Density-matrix conditions for a seven-site cluster with 10 bonds in the attractive Hubbard model

The seven sites have one orbital each, and the 10 bonds are 1–2–…–7, 1–5, 2–5, 3–5 and 5–7. The Hamiltonian is H = −t Σ hᵢⱼ + U Σ nᵢ↑nᵢ↓, where hᵢⱼ = Σσ (c†ᵢσ cⱼσ + h.c.) hops along a bond. Here t = −1 and U = −4, so energies are in units of |t|.

We bound E₀, the lowest energy of this finite lattice model with four electrons and any spin, by minimizing ⟨H⟩ under conditions that every two-electron density matrix obeys. The dual solutions are verified in interval arithmetic.

Bounds are rounded outwards (lower ones down, upper ones up). Gaps, gains and their percentages come from the printed numbers, and those marked ≤ are rounded up.

The one-electron levels are −1.919, −1.618, −1, −0.535, 0.618, 1.198 and 3.255, so four free electrons close a shell below a gap of 0.618. The best determinant found gives E₀ ≤ −11.1308 and a Lanczos vector of spin 0 over 441 determinants gives E₀ ≤ −11.7050, a correlation energy of 0.5742.

Averaged over spin rotations and the four permutations of the sites that preserve H, the one- and two-electron density matrices have 245 distinct entries, which fix ⟨H⟩ and are tied by ⟨Σnᵢ⟩ = 4 and ⟨c†c(Σnᵢ − 4)⟩ = 0. Condition D asks for ⟨A†A⟩ ≥ 0 for every combination A of products cc, which gives blocks of 28 singlet and 21 triplet pairs. Alone, it lets all 6 electron pairs take the ground state of two electrons with the one-body terms divided by 3. That energy is at least −4.3462 for a singlet and −1.1790 for a triplet, so E₀ ≥ 6×(−4.3462) = −26.0772. This puts 3.13 electrons in one orbital.

Q does the same for c†c†, and G for c†c less a constant, with 49 charge and 49 spin operators. T1 and T2 ask for ⟨A†A + AA†⟩ ≥ 0 with A made of ccc or of c†cc, in which three-electron terms cancel; T2 has 343 spin-½ and 147 spin-3/2 operators. Symmetry splits the blocks further.

conditions | largest block | seconds | E₀ ≥ | gap/correlation energy
DQ | 14 | 0.1 | −25.727 | 2442%
DG | 21 | 0.2 | −11.7838 | 14%
DQG | 21 | 0.2 | −11.7838 | 14%
DQG + T1 | 40 | 0.4 | −11.7798 | 13%
DQG + T2 terms within a bond | 34 | 0.3 | −11.7697 | 11%
DQG + T2 terms on any two sites | 55 | 0.4 | −11.7489 | 7.6%
DQG + T1 + T2 | 124 | 2.3 | −11.7120 | 1.2%

The optima found violate the missing conditions by these lowest eigenvalues, for A with a unit vector of coefficients over distinct products of spin orbitals.

optimum | Q (singlet, triplet) | G (charge, spin) | T1 (spin ½, 3/2) | T2 (spin ½, 3/2)
D | −0.71, −0.71 | −0.72, −3.1 | −0.80, −0.79 | −3.1, −3.1
DQ | imposed | −0.85, −1.3 | −0.33, −0.33 | −1.3, −1.3
DG | −0.0027, ≥ 0 | imposed | −0.013, ≥ 0 | −0.024, −0.015
DQG | imposed | imposed | −0.011, ≥ 0 | −0.024, −0.015
DQG + T1 | imposed | imposed | imposed | −0.020, −0.013

A most violated T2 operator at the DQG optimum has 1%, 62% and 37% of its weight on one, two and three sites. Of the 0.0718 that T1 and T2 gain together, T1 alone brings 6% and T2 within bonds 20%. Taking one block out of DQG lowers its unrounded bound by 13.531 for G's spin block, 0.049 for D's singlets, 0.014 for G's charge block and 0.006 for D's triplets, and by under 0.001 for Q's singlets or Q's triplets. Some of the uncertified optimal moments compare with the symmetry-averaged trial state's as follows.

moment | DQ | DQG | all five | trial state
⟨n₁⟩ | 0.417 | 0.328 | 0.307 | 0.302
⟨n₂⟩ | 0.482 | 0.857 | 0.870 | 0.877
⟨n₅⟩ | 1.141 | 1.423 | 1.461 | 1.470
⟨n₆⟩ | 0.531 | 0.103 | 0.092 | 0.086
⟨n₁↑n₁↓⟩ | 0.595 | 0.102 | 0.089 | 0.086
⟨n₂↑n₂↓⟩ | 0.686 | 0.329 | 0.330 | 0.332
⟨n₅↑n₅↓⟩ | 1.611 | 0.583 | 0.595 | 0.598
⟨n₆↑n₆↓⟩ | 0.763 | 0.026 | 0.019 | 0.017
⟨h₁₂⟩ | −0.200 | −0.511 | −0.515 | −0.514
⟨h₁₅⟩ | −0.357 | −0.716 | −0.709 | −0.710
⟨h₂₃⟩ | −0.209 | −1.037 | −1.071 | −1.083
⟨h₂₅⟩ | −0.307 | −0.592 | −0.592 | −0.594
⟨h₅₆⟩ | −0.371 | −0.606 | −0.613 | −0.614
⟨S₁·S₂⟩ | −0.016 | −0.033 | −0.034 | −0.034
⟨S₁·S₅⟩ | −0.027 | −0.037 | −0.039 | −0.040
⟨S₂·S₃⟩ | −0.015 | −0.067 | −0.071 | −0.073
⟨S₂·S₅⟩ | −0.022 | −0.029 | −0.031 | −0.032
natural occupation 1 | 1.342 | 1.869 | 1.894 | 1.901
natural occupation 2 | 0.658 | 1.614 | 1.638 | 1.648
natural occupation 3 | 0.658 | 0.292 | 0.284 | 0.282
natural occupation 4 | 0.472 | 0.092 | 0.079 | 0.077

As the electron number N varies, the first three rungs give these lower bounds.

N | best determinant | trial spin | E₀ ≤ | DQ | DG | DQG | last gap/correlation energy
2 | −6.02204 | 0 | −6.15135 | −6.15136 | −6.15136 | −6.15136 | ≤0.01%
3 | −7.748 | 1/2 | −7.963 | −13.945 | −8.885 | −8.883 | 428%
4 | −11.1308 | 0 | −11.7050 | −25.727 | −11.7838 | −11.7838 | 14%
5 | −12.613 | 1/2 | −13.097 | −41.563 | −14.334 | −14.328 | 254%
6 | −15.658 | 0 | −16.660 | −61.342 | −16.865 | −16.860 | 20%